Carrying a lower bound's operators from one geometry to the next: the out-of-plane π electrons of the singlet [C]=C=CS with its C1–C2 bond stretched to 1.90 Å

The singlet C₃H₂S (SMILES [C]=C=CS, with its heavy atoms numbered from the left), with its C1–C2 bond stretched from 1.26 to 1.90 Å. Bond lengths in Å: C2–C3 1.34. We keep 4 electrons in 4 delocalized RHF/6-31G orbitals, named by their main parts, and freeze the other 32. Filled in the mean field: 1 = p(C2) + p(C3) + p(S), 2 = p(C2) + p(C3) − p(S). Empty: 3 = p(C1) − p(C3), 4 = p(C1) − p(C2) + p(C3).

Let a_p and b_p remove an up and a down electron from orbital p, and E_pq = a_p†a_q + b_p†b_q. Then H = Σ h_pq E_pq + ½ Σ (pq|rs) (E_pq E_rs − δ_qr E_ps) is defined by these rounded integrals, with h_pq = h_qp and (pq|rs) = (qp|rs) = (rs|pq). Any others are set to zero. That can drop small repulsion integrals, apart from their mean field, which we add to h. With that and the rounding, this H is only a model of the active space. Energies are in millihartree.
h11 = −1418, h22 = −1255, h33 = −694, h44 = −901, h12 = 4, h13 = 58, h14 = −49, h23 = 63, h24 = −12, h34 = 240
(11|11) = 359, (11|22) = 335, (11|33) = 207, (11|44) = 322, (22|22) = 338, (22|33) = 206, (22|44) = 305, (33|33) = 453, (33|44) = 324, (44|44) = 413
(12|12) = 113, (13|13) = 23, (14|14) = 61, (23|23) = 23, (24|24) = 63, (34|34) = 116
(11|12) = 6, (11|13) = −27, (11|14) = 26, (11|23) = −31, (11|24) = 13, (11|34) = −86, (22|12) = −10, (22|13) = −4, (22|14) = −11, (22|23) = −17, (22|24) = −8, (22|34) = −66, (33|12) = 54, (33|13) = 9, (33|14) = 2, (33|23) = 38, (33|24) = −16, (33|34) = 105, (44|12) = 98, (44|13) = −19, (44|14) = 6, (44|23) = 11, (44|24) = −42, (44|34) = −48
(12|13) = −16, (12|14) = 6, (12|23) = 22, (12|24) = −45, (12|34) = −21, (13|14) = −34, (13|23) = 15, (13|24) = −21, (13|34) = 28, (14|23) = −25, (14|24) = 48, (14|34) = −20, (23|24) = −31, (23|34) = 29

E₀ is the lowest energy of this finite-basis H for 4 electrons with total spin 0. ⟨H⟩ is linear in the moments γ_pq = ⟨E_pq⟩ and Γ(pq|rs) = ⟨E_pq E_rs⟩ − δ_qr γ_ps, the spin-free one- and two-electron reduced density matrices (RDMs). As H is real, we can take the state to be real, with γ_pq = γ_qp and Γ(pq|rs) = Γ(rs|pq) = Γ(qp|sr). Minimizing ⟨H⟩ over all values of the moments that meet a chosen set of necessary conditions is a semidefinite program, and gives a lower bound (the variational 2-RDM method, or bootstrap).

Our operators are the excitations E_pq, the triplet excitations M_pq = √6 b_p†a_q, the singlet pairs S_pq = b_q a_p + b_p a_q, the triplet pairs T_pq = √6 a_q a_p, the hole pairs S† and T†, and c_p = √2 a_p and c†. The square roots only clear fractions. Averaging a state over all directions of its spin leaves γ and Γ unchanged, so we always do so, for trial states too. Then γ and Γ determine the averages of our operators' products.

The N-representability conditions that we impose are:
- Sum rules, two for the number of electrons and one for the total spin: Σ γ_pp = 4, Σ_r Γ(pq|rr) = 3γ_pq and Σ_r Γ(pr|rq) = 0.
- Box bounds: 0 ≤ γ_pp ≤ 2, 0 ≤ Γ(pp|qq) ≤ 4, and any other γ is within ±1 and Γ within ±2.
- ⟨A†A⟩ ≥ 0 for each single operator A above.
- The square O†O has ⟨O†O⟩ ≥ 0 for every real combination O of the operators in a chosen basis, so that their moment matrix ⟨A†B⟩ is positive semidefinite. It has a block for each type of operator, and the constant 1 counts as type E. Complete blocks give the P (S, T), Q (S†, T†) and G (E, M) conditions.

This H is small enough to diagonalize, so we do that first. To make a trial state, we take the main kets of the exact lowest state, and optimize and round their amplitudes. This trial state, which we don't normalize, gives an upper bound. In its kets, pq creates the singlet pair a_p†b_q† + a_q†b_p†, and pp creates a_p†b_p†.
ψ = 500|11 22⟩ − 47|11 44⟩ + 36|12 44⟩ − 35|22 44⟩ + 29|11 34⟩ − 23|12 34⟩ + 23|22 34⟩ − 21|11 33⟩ − 16|22 33⟩ + 15|12 33⟩ − 5|11 23⟩ + 4|11 24⟩ − 2|13 24⟩
Its energy is U ≈ −3565.611, and its correlation energy, counted from its first ket, is 31. The orbitals hold 1.96, 1.95, 0.03 and 0.06 electrons. By the gap we mean U minus the lower bound, and by a gain or loss a rise or fall of the lower bound. We also solve with complete blocks beforehand, and use that bound and E₀ to judge our progress and decide when to stop.

We start with these operators in the basis:
Complete blocks: S†, T†
The bound is then −4229.

At each step we look for single operators or small groups that would rule out the current minimizer, and shortlist them, mainly by cheap estimates that use ψ. We try each candidate by solving again, and keep the one that raises the bound most per operator. Those that we show or work through are picked afterwards: the winner, and a sample that favours large gains and violations. Choices are made before rounding, and ties or very near ties are broken arbitrarily. Gains, losses and computed bounds follow from the rounded gaps, so a very small gain or loss shows as zero. Moments, matrix entries, weights and other diagnostics are each rounded from unrounded values, so they can disagree in the last digits, or show as zero when small. Numbers are computed in floating point unless they are called proved. Proved bounds are rounded outwards, and the windows between them come from the printed numbers, as do percentages. By the minimizer we mean the optimal moments, taken near their analytic centre if they aren't unique.

In tables, O combines the new operators, and perhaps some already in the basis, so that its square has a negative average at the minimizer.

Steps 1 to 8, showing only what we keep:
step | gap | add | O | ⟨O†O⟩ | in ψ | gain
1 | 663 | S33, S34 | S33 + S34 | −5.6 | <0.01 | 397
2 | 265.7 | S44 | S33 + S44 | −7.4 | 0.19 | 204.7
3 | 61.0 | S24 | S24 + 0.8 S33 | −0.79 | 0.035 | 20.6
4 | 40.4 | S14 | S14 + 0.9 S33 | −0.60 | 0.051 | 22.9
5 | 17.45 | S23 | S23 + 0.8 S44 | −0.50 | 0.077 | 4.61
6 | 12.84 | S13 | S13 − S44 | −0.43 | 0.10 | 5.60
7 | 7.24 | S22 | S44 − 0.5 S34 + 0.2 S22 | −0.094 | 0.12 | 2.50
8 | 4.74 | S11, S12 | S44 + 0.2 S12 + 0.1 S11 + 0.1 S22 | −0.075 | 0.010 | 4.24

With 10 operators added, the gap is 0.495. We stop here, and accept this gap against the 0.044 that complete blocks would leave. We try removing each operator in turn, but drop none.

The dual solution is a certificate: it writes ⟨H⟩ as the bound plus nonnegative terms, such as weighted squares. A term's slack is its value in ψ, so the slacks add up to the gap and show where the bound, or ψ, falls short. In a tight certificate, an operator's square can therefore have a large weight only if the operator nearly annihilates ψ. A certificate's split into squares isn't unique, so squares that we quote in different places can come from different splits.

The sum-of-squares certificate for the conditions that we chose, rounded to rational numbers and verified in exact arithmetic, proves E₀ ≥ −3566.107. These are some of its main squares:
weight | operator | slack
180 | S34 + 0.25 S33 + 0.18 S23 − 0.17 S44 + … | 0.03
147 | S12† + 0.24 S14† − 0.2 S24† − 0.19 S22† + … | 0.01
91 | S44 + 0.4 S33 + 0.17 S12 + 0.11 S22 + … | 0.02
58 | S11† + 0.45 S22† − 0.15 S34† + 0.12 S44† + … | 0.01
The operator S33 + 0.6 S34 takes an electron from the combination of orbitals φ3 + 0.6φ4 (where φ_p is orbital p), which holds only 0.000 electrons. So its square averages to only 0.00037 in ψ, against 0.018 for S33 alone.
The operator S14† − 0.9 S24† puts an electron into the combination of orbitals φ1 − 0.9φ2, which already holds 2.00 electrons. So its square averages to only 0.00079 in ψ, against 0.012 for S14† alone.
To see why S44 and S12 go together, note that S44|12 44⟩ = −2 S12|11 22⟩. These kets have amplitudes 36 and 500 in ψ, so they cancel in S44 + 0.14 S12. Its square averages to 0.053 in ψ, against 0.092 for S44 alone.

With the trial state, we have proved −3566.107 ≤ E₀ ≤ −3565.610, a window of 0.497, or 1.6% of ψ's correlation energy. Our earlier diagonalization gave E₀ ≈ −3565.648, so the lower bound is off by 0.459 and the upper by 0.038.

The next geometry: the out-of-plane π electrons of the singlet [C]=C=CS with its C1–C2 bond stretched to 1.65 Å. We number each geometry's orbitals to match the last as well as we can, by their names, integrals and mean-field density, and carry each operator over by those numbers. H now has these integrals:
h11 = −1400, h22 = −1235, h33 = −816, h44 = −855, h12 = 7, h13 = 72, h14 = −31, h23 = 82, h24 = 11, h34 = 222
(11|11) = 356, (11|22) = 328, (11|33) = 237, (11|44) = 311, (22|22) = 330, (22|33) = 237, (22|44) = 304, (33|33) = 419, (33|44) = 355, (44|44) = 418
(12|12) = 111, (13|13) = 35, (14|14) = 53, (23|23) = 39, (24|24) = 59, (34|34) = 127
(11|13) = −34, (11|14) = 19, (11|23) = −41, (11|24) = 4, (11|34) = −85, (22|12) = −7, (22|13) = −5, (22|14) = −16, (22|23) = −21, (22|24) = −18, (22|34) = −57, (33|12) = 61, (33|13) = 3, (33|14) = 14, (33|23) = 46, (33|24) = −2, (33|34) = 82, (44|12) = 98, (44|13) = −21, (44|14) = −4, (44|23) = 22, (44|24) = −49, (44|34) = −26
(12|13) = −22, (12|23) = 28, (12|24) = −45, (12|34) = −13, (13|14) = −35, (13|23) = 23, (13|24) = −16, (13|34) = 44, (14|23) = −24, (14|24) = 44, (14|34) = −19, (23|24) = −27, (23|34) = 50, (24|34) = 5

As before, we first diagonalize H, solve with complete blocks, and make a trial state:
ψ = 200|11 22⟩ − 15|11 44⟩ − 13|11 33⟩ + 12|12 44⟩ + 11|11 34⟩ − 11|22 44⟩ − 10|22 33⟩ + 10|22 34⟩ + 9|12 33⟩ − 9|12 34⟩ − 4|11 23⟩ − |13 24⟩
Its energy is U ≈ −3523.125, and its correlation energy, counted from its first ket, is 29. The orbitals hold 1.96, 1.95, 0.04 and 0.05 electrons.

With the same 26 operators, the bound is −3525.340 and the gap is 2.215. This is what removing some of them would lose, for the last H and for this one:
operator | loss before | loss now
S11 | 2.288 | 3.15
S14 | 5.88 | 16.01
S22 | 3.75 | 5.84
S33 | 236.7 | 247.5
S23† | 4.77 | 9.64
S33† | 0.797 | 2.74
T13† | 73.8 | 154.2
T24† | 129.7 | 159.8

Step 1. The gap is 2.215. We try 17 candidates, and show 5.
Slack in each block or other part of the certificate, leaving out any that rounds to zero: S 0.46, S† 0.42, T† 1.34.
Gains from some candidates: E14, E32 and E41 → 0.193; E14, E32 and E42 → 0.212; M34 and M43 → 0.024; M34, M43 and M44 → 0.177; M34 and M44 → 0.066.
A larger group can help where its members can't. So when progress is slow, we may also add many of a block's operators at once, and repeatedly drop those that the certificate needs least. Of the groups along the way that are small enough for one step (never over 14) and keep over 15% of the gain that the pruning starts with, we take the one that gains most per operator. Blocks that are hardly violated or lack fewer than four operators are left out. A dash means that the operators added gain too little to be worth pruning, or that pruning left no such group.
block | lowest eigenvalue if complete | missing operators | gain from all | group left by pruning | its gain | per operator
E | −0.053 | 17 | 1.863 | E13, E14, E24, E32, E41, E42 | 1.198 | 0.200
M | −0.061 | 16 | 1.279 | M13, M14, M21, M22, M23, M24, M31, M32, M41, M42 | 1.213 | 0.121
We keep E13, E14, E24, E32, E41 and E42.

With 6 operators added, the gap is 1.017. We stop here, and accept this gap against the 0.257 that complete blocks would leave. We try removing each operator in turn, but drop none.

The sum-of-squares certificate for the conditions that we chose, rounded to rational numbers and verified in exact arithmetic, proves E₀ ≥ −3524.142. These are some of its main squares:
weight | operator | slack
172 | S12† − 0.2 S24† + 0.17 S23† − 0.16 S13† + … | 0.04
158 | S34 + 0.3 S33 + 0.29 S23 + 0.15 S13 + … | 0.03
85 | S11† + 0.32 S22† − 0.14 S34† − 0.12 S23† + … | 0.04
60 | S44 + 0.55 S33 + 0.16 S12 − 0.13 S13 + … | 0.05
The operator S23† − 1.1 S13† puts an electron into the combination of orbitals φ2 − 1.1φ1, which already holds 2.00 electrons. So its square averages to only 0.0023 in ψ, against 0.030 for S23† alone.

With the trial state, we have proved −3524.142 ≤ E₀ ≤ −3523.124, a window of 1.018, or 3.5% of ψ's correlation energy. Our earlier diagonalization gave E₀ ≈ −3523.325, so the lower bound is off by 0.817 and the upper by 0.201.

The next geometry: the out-of-plane π electrons of the singlet [C]=C=CS with its C1–C2 bond stretched to 1.40 Å. The orbitals are now 1 = p(C2) + p(C3) + p(S), 2 = p(C1) + p(C2) + p(C3) − p(S), 3 = p(C1) − p(C3), 4 = p(C1) − p(C2) + p(C3). H now has these integrals:
h11 = −1385, h22 = −1225, h33 = −953, h44 = −776, h12 = 9, h13 = 79, h14 = −4, h23 = 80, h24 = 44, h34 = 188
(11|11) = 350, (11|22) = 320, (11|33) = 281, (11|44) = 293, (22|22) = 324, (22|33) = 274, (22|44) = 307, (33|33) = 384, (33|44) = 380, (44|44) = 438
(12|12) = 109, (13|13) = 55, (14|14) = 42, (23|23) = 58, (24|24) = 55, (34|34) = 132
(11|12) = −6, (11|13) = −38, (11|14) = 7, (11|23) = −45, (11|24) = −11, (11|34) = −79, (22|12) = −2, (22|14) = −22, (22|23) = −14, (22|24) = −28, (22|34) = −40, (33|12) = 65, (33|13) = −22, (33|14) = 25, (33|23) = 32, (33|24) = 8, (33|34) = 29, (44|12) = 101, (44|13) = −10, (44|14) = −15, (44|23) = 51, (44|24) = −47, (44|34) = 13
(12|13) = −24, (12|14) = −6, (12|23) = 42, (12|24) = −41, (13|14) = −32, (13|23) = 32, (13|24) = −7, (13|34) = 59, (14|23) = −19, (14|24) = 38, (14|34) = −8, (23|24) = −17, (23|34) = 66, (24|34) = 23

As before, we first diagonalize H, solve with complete blocks, and make a trial state:
ψ = 200|11 22⟩ − 21|11 33⟩ − 15|22 33⟩ + 13|12 33⟩ − 10|11 44⟩ + 8|12 44⟩ + 8|22 34⟩ + 7|11 34⟩ − 7|12 34⟩ − 7|22 44⟩ + 4|11 24⟩ − 3|11 23⟩ − 2|13 24⟩
Its energy is U ≈ −3511.797, and its correlation energy, counted from its first ket, is 28. The orbitals hold 1.97, 1.95, 0.06 and 0.02 electrons.

With the same 32 operators, the bound is −3515.17 and the gap is 3.37. This is what removing some of them would lose, for the last H and for this one:
operator | loss before | loss now
S14† | 18.84 | 20.44
S33† | 3.16 | 9.01
S44† | 2.76 | 2.07
T12† | 230.6 | 253.7
T13† | 121.9 | 196.6
T34† | 0.258 | 0.59

If a square averages to −v at the minimizer, forcing it up to zero should raise the bound by about kv²/2, where k is its stiffness. A new operator often gains more than that, since it allows other squares too. One extra solve gives the stiffness of every square: 1/k = gᵀ(∇²Φ)⁻¹g, where g is the gradient of that average with respect to the independent moments, and Φ = −μ Σ log det is the interior-point solver's barrier, summed over the blocks and scalar inequalities, at the central path's point with μ = gap/200.

Step 1. The gap is 3.37. We try 18 candidates, and show 8.
Slack by part: E 0.69, S 1.01, S† 1.06, T† 0.61.
Terms with most slack, taking at most one from each block: the square of E14 + 0.72 E24 + 0.34 E13 + 0.1 E42 + … with weight 71 has 0.7; the square of S12† + 0.99 S13† − 0.83 S14† − 0.79 S11† + … with weight 27 has 0.6.
add | lowest eigenvector of the enlarged matrix | eigenvalue −v | eigenvector's square in ψ | k | kv²/2 | gain
E21 | 0.7 E24 + 0.5 E13 − 0.3 E21 + 0.3 E14 + … | −0.0064 | 0.013 | 6300 | 0.13 | 0.26
E22 | 0.8 E14 + 0.6 E24 + 0.2 E13 − 0.023 E22 + … | −0.0018 | 0.0056 | 50000 | 0.08 | 0.13
E23, E31 | 0.6 E23 − 0.5 E14 + 0.5 E13 + 0.3 E24 + … | −0.043 | 0.015 | 1200 | 1.1 | 1.15
E31 | 0.7 E13 + 0.5 E24 − 0.4 E14 + 0.1 E31 + … | −0.026 | 0.015 | 2400 | 0.81 | 0.95
E33 | 0.9 E14 + 0.3 E24 − 0.1 E32 − 0.09 E33 + … | −0.0011 | 0.010 | 68000 | 0.04 | 0.09
M14, M33, M43 | 0.8 M33 − 0.4 M14 − 0.3 M43 | −0.021 | 0.0060 | 990 | 0.22 | 0.21
M21, M22 | 0.9 M22 + 0.4 M21 | −0.0019 | 0.0083 | 1100 | <0.01 | 0.00
M33, M34, M43 | 0.7 M33 − 0.5 M34 − 0.5 M43 | −0.015 | 0.0056 | 930 | 0.10 | 0.12
We keep E31. Note that E13|22 33⟩ = E31|11 22⟩. These kets have amplitudes −15 and 200 in ψ, so they cancel in E13 + 0.075 E31. Its square averages to 0.012 in ψ, against 0.022 for E13 alone. The new certificate has E31 in the square of E13 + 0.82 E24 − 0.51 E14 + 0.12 E31 + …, with weight 44, and its cross terms with E31 supply 10 of the coefficient 55 of Γ(13|13) in ⟨H⟩.

Step 2. The gap is 2.419. We try 21 candidates, and show 8.
Slack by part: E 0.50, S 0.64, S† 0.75, T† 0.53.
Terms with most slack: the square of E24 + 0.87 E13 + 0.09 E31 + 0.08 E42 + … with weight 56 has 0.40; the square of S13† − 0.88 S14† + 0.86 S23† + 0.56 S22† + … with weight 31 has 0.39.
add | eigenvector | −v | in ψ | k | kv²/2 | gain
1 | 0.7 E14 + 0.7 E24 + 0.1 E13 − 0.05 + … | −0.0024 | 0.0028 | 36000 | 0.10 | 0.126
E11 | 0.7 E24 + 0.6 E14 + 0.2 E13 − 0.03 E11 + … | −0.0032 | 0.0032 | 24000 | 0.12 | 0.160
E12, E34, E43 | 0.5 E13 − 0.5 E14 + 0.5 E43 − 0.4 E34 + … | −0.017 | 0.012 | 2400 | 0.35 | 0.590
E21 | 0.8 E24 − 0.4 E21 + 0.3 E13 + 0.3 E14 + … | −0.010 | 0.011 | 6300 | 0.32 | 0.452
E23 | 0.7 E23 − 0.6 E14 + 0.2 E13 + 0.2 E32 + … | −0.011 | 0.0065 | 1600 | 0.10 | 0.202
E34, E43 | 0.6 E13 − 0.4 E34 + 0.4 E43 + 0.4 E24 + … | −0.015 | 0.0095 | 2600 | 0.29 | 0.497
E43 | 0.8 E13 + 0.4 E43 − 0.3 E14 + 0.3 E24 + … | −0.0093 | 0.0094 | 5200 | 0.22 | 0.444
M14, M21, M22 | 0.8 M22 + 0.5 M14 + 0.4 M21 | −0.023 | 0.0059 | 860 | 0.23 | 0.186
We keep E21. Since E21 puts an electron into the nearly full orbital 2, it nearly annihilates ψ, and its square averages to only 0.061 there. The new certificate has E21 in the square of E24 + 0.62 E13 + 0.27 E14 − 0.24 E21 + …, with weight 63, and its cross terms with E21 supply −30 of the coefficient −82 of Γ(12|24) in ⟨H⟩.

Step 3. The gap is 1.967. We try 19 candidates, and show 8.
add | eigenvector | −v | in ψ | k | kv²/2 | gain
1 | 0.8 E24 + 0.5 E14 − 0.2 E21 − 0.07 + … | −0.0039 | 0.0043 | 13000 | 0.10 | 0.183
E11 | 0.8 E24 + 0.5 E14 − 0.2 E21 − 0.03 E11 + … | −0.0035 | 0.0043 | 12000 | 0.074 | 0.154
E23 | 0.8 E23 − 0.5 E14 + 0.2 E13 + 0.2 E24 + … | −0.010 | 0.0045 | 1600 | 0.080 | 0.153
E33 | 0.8 E14 + 0.4 E24 − 0.3 E21 − 0.2 E33 + … | −0.0030 | 0.0038 | 40000 | 0.18 | 0.179
E34 | 0.6 E34 + 0.5 E14 − 0.4 E21 + 0.3 E13 + … | −0.0065 | 0.0076 | 3800 | 0.080 | 0.255
M14, M23, M32 | 0.7 M23 + 0.7 M14 − 0.09 M32 | −0.015 | 0.0081 | 710 | 0.080 | 0.064
M14, M33, M43 | 0.9 M33 − 0.4 M14 − 0.3 M43 | −0.010 | 0.0056 | 910 | 0.046 | 0.051
M33, M43 | 0.9 M33 − 0.3 M43 | −0.0017 | 0.0038 | 1200 | 0.002 | 0.003
We keep E34. Since E34 takes an electron from the nearly empty orbital 4, it nearly annihilates ψ, and its square averages to only 0.032 there. The new certificate has E34 in the square of E24 + 0.69 E13 + 0.45 E34 + 0.41 E14 + …, with weight 58, and its cross terms with E34 supply 36 of the coefficient 118 of Γ(13|43) in ⟨H⟩.

Step 4. The gap is 1.712. We try 12 candidates, and show 7.
Slack by part: E 0.56, S 0.55, S† 0.44, T† 0.16.
Terms with most slack: the square of E24 + 0.75 E13 + 0.44 E34 − 0.38 E21 + … with weight 60 has 0.47; the square of S24 + 0.85 S14 − 0.82 S23 − 0.57 S13 + … with weight 53 has 0.30.
add | eigenvector | −v | in ψ | k | kv²/2 | gain
1 | 0.8 E24 + 0.6 E14 − 0.1 E21 − 0.06 + … | −0.0028 | 0.0020 | 23000 | 0.090 | 0.146
E22 | 0.8 E24 + 0.6 E14 − 0.2 E21 − 0.03 E22 + … | −0.0026 | 0.0019 | 28000 | 0.095 | 0.153
E23 | 0.7 E23 − 0.6 E14 + 0.3 E13 + 0.1 E32 + … | −0.0059 | 0.0029 | 2500 | 0.044 | 0.082
E33 | 0.7 E14 − 0.5 E34 + 0.4 E24 − 0.2 E33 + … | −0.0024 | 0.0021 | 17000 | 0.049 | 0.063
E43 | 0.6 E14 + 0.5 E34 − 0.4 E13 − 0.2 E43 + … | −0.0015 | 0.0054 | 14000 | 0.016 | 0.042
M13, M34, M43 | 0.9 M34 + 0.4 M43 − 0.2 M13 | −0.0055 | 0.0028 | 3100 | 0.047 | 0.050
M34, M43 | 0.9 M34 + 0.5 M43 | −0.0020 | 0.0032 | 2300 | 0.005 | 0.005
We keep E22.

Steps 5 and 6, showing only what we keep:
step | gap | add | O | ⟨O†O⟩ | in ψ | gain
5 | 1.559 | E23 | E23 − 0.7 E14 + 0.2 E32 + 0.1 E31 − 0.1 E41 − 0.06 E42 | −0.0080 | 0.011 | 0.201
6 | 1.358 | E11 | E34 − 0.8 E21 + 0.3 E11 − 0.3 E22 | −0.0031 | 0.011 | 0.207

With 6 operators added, the gap is 1.151. We stop here, and accept this gap against the 0.379 that complete blocks would leave. We try removing each operator in turn, and drop T34†, which adds little. The gap is then 1.160.

The sum-of-squares certificate for the conditions that we chose, rounded to rational numbers and verified in exact arithmetic, proves E₀ ≥ −3512.958. These are some of its main squares:
weight | operator | slack
62 | S44 + 0.45 S33 − 0.2 S14 + 0.15 S12 + … | 0.04
53 | E13 − 0.86 E14 + 0.52 E23 + 0.41 E34 + … | 0.17
43 | S11† + 0.51 S22† − 0.31 S13† + 0.19 S23† + … | 0.11
39 | S33 + 0.72 S24 + 0.59 S14 + 0.1 S12 + … | 0.06

With the trial state, we have proved −3512.958 ≤ E₀ ≤ −3511.797, a window of 1.161, or 4.1% of ψ's correlation energy. Our earlier diagonalization gave E₀ ≈ −3512.012, so the lower bound is off by 0.946 and the upper by 0.215.

Here is a summary, with the gap that each H has if we give it the final basis, or complete blocks:
C1–C2 in Å | gap at first | added | dropped | kept | gap then | with the final basis | with complete blocks
1.9 | 663 | 10 | 0 | 26 | 0.495 | 0.185 | 0.044
1.65 | 2.215 | 6 | 0 | 32 | 1.017 | 0.762 | 0.257
1.4 | 3.37 | 6 | 1 | 37 | 1.160 | 1.160 | 0.379